Diamagnetism and the Landau bound combined

(a) A particle in the plane has H = Π² + V, where Π = p − A and ħ = 2m = 1. The field curl A is B = 9r/2, and V = r²/2. Enclose its lowest energy E₀ over all angular momenta.
(b) As in (a), with V = r².
(c) As in (a), with V = 3r².

Bounds are rounded outwards (lower ones down, upper ones up). Gaps and percentages come from the rounded numbers as printed.

(a) As [Π₁, Π₂] = iB, Π² − B is a square. By the diamagnetic inequality also Π² ≥ div W − W² for any radial field W, with div W = W′ + W/r. Mixing them in shares θ and 1 − θ gives H ≥ U = V + θB + (1 − θ)(div W − W²).

θ = 1 has U = r²/2 + 9r/2, and so E₀ ≥ 0.

θ = 0 with W = 2r/3 has
  U = r²/2 + (4/3 − 4r²/9) = r²/18 + 4/3
  U − 4/3 = r²/18 ≥ 0
so E₀ ≥ 4/3 > 1.33.

θ = 1/2 with W = r + 1/2 has
  U = r²/2 + (1/2)(9r/2) + (1/2)(−r² − r + 7/4 + 1/(2r)) = 7r/4 + 7/8 + 1/(4r)
  r(U − 35/16) = 7r²/4 − 21r/16 + 1/4 = (7/4)(r − 3/8)² + 1/256 ≥ 0
so E₀ ≥ 35/16 > 2.18.

Upper bound. Take A azimuthal, of size 3r²/2. Radial states see the potential 9r⁴/4 + r²/2. The state ψ = e^(−ar²/2) has ⟨rⁿ⁺²⟩/⟨rⁿ⟩ = (n + 2)/(2a), and kinetic energy a. So ⟨H⟩ = a + 9/(2a²) + 1/(2a), which has a minimum near a = 2.16, and a = 2 gives E₀ ≤ 2 + 9/8 + 1/4 = 27/8 < 3.38.

So 2.18 ≤ E₀ ≤ 3.38, a gap of 39% of ⟨Π²⟩ (3.08). Numerically (uncertified) E₀ ≈ 3.316. On the same scale the lower bounds 0.00, 1.33 and 2.18 miss it by 108%, 64% and 37%, and the upper by 2.1%.

(b) θ = 1 has U = r² + 9r/2, and so E₀ ≥ 0.

θ = 0 with W = r has
  U = r² + (2 − r²) = 2
so E₀ ≥ 2.

θ = 1/2 with W = 4r/3 + 2/3 has
  U = r² + (1/2)(9r/2) + (1/2)(−16r²/9 − 16r/9 + 20/9 + 2/(3r)) = r²/9 + 49r/36 + 10/9 + 1/(3r)
  r(U − 29/12) = r³/9 + 49r²/36 − 47r/36 + 1/3 = (r − 1/2)²(r/9 + 4/3) + 5r²/36 ≥ 0
so E₀ ≥ 29/12 > 2.41.

Upper bound. Take A azimuthal, of size 3r²/2. Radial states see the potential 9r⁴/4 + r². The state ψ = e^(−ar²/2) has ⟨rⁿ⁺²⟩/⟨rⁿ⟩ = (n + 2)/(2a), and kinetic energy a. So ⟨H⟩ = a + 9/(2a²) + 1/a, which has a minimum near a = 2.24, and a = 7/3 gives E₀ ≤ 7/3 + 81/98 + 3/7 = 1055/294 < 3.59.

So 2.41 ≤ E₀ ≤ 3.59, a gap of 38% of ⟨Π²⟩ (3.09). Numerically (uncertified) E₀ ≈ 3.549. On the same scale the lower bounds 0.00, 2.00 and 2.41 miss it by 115%, 50% and 37%, and the upper by 1.3%.

(c) θ = 1 has U = 3r² + 9r/2, and so E₀ ≥ 0.

θ = 0 with W = 17r/10 has
  U = 3r² + (17/5 − 289r²/100) = 11r²/100 + 17/5
  U − 17/5 = 11r²/100 ≥ 0
so E₀ ≥ 17/5 = 3.4.

θ = 1/4 with W = 2r + 1/4 has
  U = 3r² + (1/4)(9r/2) + (3/4)(−4r² − r + 63/16 + 1/(4r)) = 3r/8 + 189/64 + 3/(16r)
  r(U − 221/64) = 3r²/8 − r/2 + 3/16 = (3/8)(r − 2/3)² + 1/48 ≥ 0
so E₀ ≥ 221/64 > 3.45.

Upper bound. Take A azimuthal, of size 3r²/2. Radial states see the potential 9r⁴/4 + 3r². The state ψ = e^(−ar²/2) has ⟨rⁿ⁺²⟩/⟨rⁿ⟩ = (n + 2)/(2a), and kinetic energy a. So ⟨H⟩ = a + 9/(2a²) + 3/a, which has a minimum near a = 2.55, and a = 5/2 gives E₀ ≤ 5/2 + 18/25 + 6/5 = 221/50 = 4.42.

So 3.45 ≤ E₀ ≤ 4.42, a gap of 30% of ⟨Π²⟩ (3.21). Numerically (uncertified) E₀ ≈ 4.400. On the same scale the lower bounds 0.00, 3.40 and 3.45 miss it by 137%, 31% and 30%, and the upper by 0.62%.